Delsarte–Yudin bounds for 41 particles on a circle with the harmonic contact repulsion max(0, 1 − r/1.4)²

N = 41 classical particles lie on the unit circle in ℝ², and r is the chord between two. The energy E sums max(0, 1 − r/1.4)² over all 820 pairs, and E₀ is its minimum. Particles may coincide.

Bounds are rounded outwards (lower ones down, upper ones up). Gaps and the slack on the trial come from the printed bounds, and shares of the slack are rounded so that they add up.

Write max(0, 1 − r/1.4)² as f(t), with t = x·y = 1 − r²/2. For a pair at the angle θ put P_k(t) = cos kθ. By the addition theorem, each structure factor S_k = 1 + (2/41) Σ_pairs P_k(t) is a sum of squares. For h = Σ c_k P_k,
E = 840.5 c₀ − 20.5 h(1) + Σ_pairs (f − h) + 20.5 Σ_(k≥1) c_k S_k,
so E₀ ≥ 840.5 c₀ − 20.5 h(1) if h ≤ f and c₁, c₂, … ≥ 0. Numerically f = 0.153 + 0.274 P₁ + 0.197 P₂ + 0.116 P₃ + 0.0602 P₄ + 0.0342 P₅ + 0.0249 P₆ + 0.0196 P₇ + 0.0145 P₈ + … No coefficient with 1 ≤ k ≤ 20 is below −10⁻⁵.

Linear programs find h, and interval arithmetic proves h ≤ f. The dual optimum (uncertified) gives a particle w partners at each contact point t, and its first negative S_k shows the least degree worth trying next. Up to degree 1 nothing beats h = 0 noticeably.
degree | t (w) with w ≥ 0.01 | f(t) | lower bound | next S_k ≤ −0.002 (k ≤ 41) | seconds
2 | −1 (13.5), 0.474 (26.5) | 0, 0.071 | 38.8 | S₃ = −39 | 0.03
3 | −0.711 (20.3), 0.685 (19.7) | 0, 0.188 | 75.4 | S₄ = −39 | 0.06
4 | −1 (8.2), −0.317 (16.3), 0.79 (15.6) | 0, 0, 0.288 | 91.9 | S₅ = −39 | 0.03
5 | −0.87 (13.4), −0.193 (2.7), 0.032 (11.1), 0.851 (12.7) | 0, 0, 4×10⁻⁵, 0.372 | 97.2 | S₆ = −37 | 0.05
7 | −0.924 (10.2), −0.387 (10.2), 0.372 (10.1), 0.91 (9.5) | 0, 0, 0.04, 0.486 | 102.58 | S₈ = −39 | 0.06
9 | −0.953 (8.1), −0.606 (7.8), −0.208 (2.2), 0.042 (6.7), 0.587 (7.9), 0.94 (7.4) | 0, 0, 0, 0.0001, 0.123, 0.566 | 105.49 | S₁₀ = −35 | 0.1
12 | −1 (3.1), …, 0.063 (1.6), 0.367 (5.8), 0.744 (6.1), 0.962 (5.5) | 0, …, 0.0005, 0.039, 0.239, 0.645 | 107.19 | S₁₃ = −35 | 0.07
41 | −1 (0.92), …, 0.819 (2), 0.897 (2), 0.953 (2), 0.988 (2) | 0, …, 0.325, 0.457, 0.61, 0.791 | 108.546899 | – | 0.2

The best of 300 descents has, numerically, the same distances around every particle, with t from −0.997 to 0.988. Its S_k start 0, 0, 0, 0, 0, 0, 0, 0. Its verified energy gives 108.546899 ≤ E₀ ≤ 108.547483. Random positions average 125.17, so the correlation energy (the amount that the upper bound saves) is 16.62. Relative to the correlation energy, the gap is 420% at degree 2, 199% at 3, 100% at 4, 68% at 5, 36% at 7, 18% at 9, 8.2% at 12 and 0.0035% at 41.

A short certificate is exactly
h = 0.14506 + 0.2598 P₁ + 0.1853 P₂ + 0.1054 P₃ + 0.0499 P₄ + 0.0241 P₅ + 0.0155 P₆ + 0.0108 P₇ + 0.0056 P₈ + 0.0017 P₉,
with h ≤ f proved on 27 subintervals. It has h(1) = 0.80316 against f(1) = 1, so E₀ ≥ 105.45. Its slack on the trial is 3.10. From unrounded values, the S_k supply under 0.1% of that. The table shares out the rest, assigning the trial's pairs to the nearest local minimum of f − h.
t | P₁, P₂, P₃, P₄, P₅, P₆, P₇, P₈, P₉ | f | h | pairs | share of slack
−0.951 | −0.951, 0.809, −0.587, 0.308, 0.001, −0.31, 0.589, −0.81, 0.952 | 0 | −2×10⁻⁶ | 205 | 1.6%
−0.585 | −0.585, −0.316, 0.954, −0.801, −0.017, 0.821, −0.943, 0.283, 0.613 | 0 | −0.00004 | 123 | 0.4%
−0.223 | −0.223, −0.901, 0.625, 0.622, −0.902, −0.22, 1, −0.226, −0.899 | 0 | −0.00001 | 82 | 0.3%
0.042 | 0.042, −0.996, −0.126, 0.986, 0.209, −0.968, −0.29, 0.944, 0.369 | 0.00013 | 0.00007 | 82 | 3.0%
0.585 | 0.585, −0.316, −0.954, −0.801, 0.017, 0.821, 0.943, 0.283, −0.613 | 0.12198 | 0.12191 | 164 | 13.9%
0.94 | 0.94, 0.767, 0.502, 0.177, −0.169, −0.495, −0.762, −0.937, −1 | 0.56635 | 0.56629 | 164 | 80.8%

The same h gives E₀ ≥ 0.07253N² − 0.40158N for every N.
N | lower | upper
39 | 94.65 | 97.35
40 | 99.98 | 102.88
41 | 105.45 | 108.547483
42 | 111.07 | 114.39
43 | 116.84 | 120.38